Two strictly correlated electrons in a dot of 10 squares

In the continuous plane, the density ρ is constant on unit squares, listed with their lowest corners: A (0,0) 0.4, B (1,0) 0.2, C (2,0) 0.1, D (0,1) 0.2, E (1,1) 0.2, F (2,1) 0.1, G (3,1) 0.1, H (4,1) 0.1, J (0,2) 0.4, K (1,2) 0.2. Pairs at distance d repel with w = 1/d. V is the least mean repulsion of any plan, a joint distribution of the 2 positions with density ρ.

Bounds on V are rounded outwards (lower ones down, upper ones up). Gaps come from the printed numbers.

With ∫rρ = (2.7, 2.9) and ∫r²ρ ≈ 11.933, the mean d² of a pair is at most about 2(11.933 − 15.7/2) = 8.166, which would need a fixed centre of mass. As w is falling and convex in d², V ≥ 0.349.

A plan on cell centres becomes a continuous one, with the same distances, when all particles slide together across their cells. This one gives V ≤ 0.452:
probability | cells | d² | repulsion, rounded
0.1 | AE | 2 | 0.707
0.1 | AJ | 4 | 0.500
0.2 | AK | 5 | 0.447
0.2 | BJ | 5 | 0.447
0.1 | CJ | 8 | 0.354
0.1 | DF | 4 | 0.500
0.1 | DG | 9 | 0.333
0.1 | EH | 9 | 0.333

For a lower bound, take any plan and round each coordinate up or down at random, independently and without bias, to a mesh of spacing h. That adds a variance of h²/6 on average, so if w″ ≤ κ the repulsion rises by at most κh²/6 for each pair and axis, or κh²/3 in all. Lowering 1/d to (3c² − d²)/(2c³) for d < c makes κ = 2/c³. Whatever the plan, each cell's weight goes equally to its corners, giving node occupations m. So for any potential u on the nodes, the rounded plan costs at least the mesh bound, Σmu + min(repulsion − Σu), minimized over all their configurations. For h = 1 and c = 2.5, with an optimal u rounded:
y = 0, x = 0, 1, 2, 3: m = 0.1, 0.15, 0.075, 0.025; u = 0.171, 0.22, 0.203, 0.118
y = 1, x = 0, 1, 2, 3, 4, 5: m = 0.15, 0.25, 0.15, 0.075, 0.05, 0.025; u = 0.258, 0.333, 0.29, 0.166, 0.081, 0.007
y = 2, x = 0, 1, 2, 3, 4, 5: m = 0.15, 0.25, 0.125, 0.05, 0.05, 0.025; u = 0.241, 0.325, 0.273, 0.149, 0.074, 0
y = 3, x = 0, 1, 2: m = 0.1, 0.15, 0.05; u = 0.154, 0.203, 0.186
Rounded down, Σmu is 0.4682 and the minimum is −0.091, with particles at (0, 1) and (2, 2).

Finer meshes, with upper bounds from sliding plans across cells of side h (the best of which stands for V in gap/V), give
h | nodes | c | mesh bound | κh²/3, rounded up | V ≥ | V ≤ | gap/V | time
1 | 19 | 2.5 | 0.377 | 0.043 | 0.334 | 0.452 | 29% | 0.01 s
1/2 | 57 | 2.3 | 0.397 | 0.014 | 0.383 | 0.418 | 8.6% | 0.01 s
1/3 | 115 | 2.2 | 0.4031 | 0.0070 | 0.3961 | 0.4128 | 4.1% | 0.03 s
1/4 | 193 | 2.2 | 0.4044 | 0.0040 | 0.4004 | 0.4107 | 2.5% | 0.05 s
1/6 | 409 | 2.1 | 0.4066 | 0.0020 | 0.4046 | 0.4092 | 1.1% | 0.2 s
1/8 | 705 | 2.1 | 0.40697 | 0.00113 | 0.40584 | 0.40871 | 0.70% | 0.5 s

Averages over the finest plan (uncertified):
one electron in | its partner's position | distance
A, around (0.5, 0.5) | (1.7, 2.3) | 2.3
B, around (1.5, 0.5) | (0.5, 2.6) | 2.3
C, around (2.5, 0.5) | (0.5, 2.1) | 2.5
D, around (0.5, 1.5) | (3.3, 1.3) | 2.9
E, around (1.5, 1.5) | (1.5, 1.4) | 2.5
F, around (2.5, 1.5) | (0.2, 1.3) | 2.4
G, around (3.5, 1.5) | (0.6, 1.3) | 3.0
H, around (4.5, 1.5) | (1.1, 1.4) | 3.5
J, around (0.5, 2.5) | (1.6, 0.6) | 2.3
K, around (1.5, 2.5) | (0.5, 0.5) | 2.3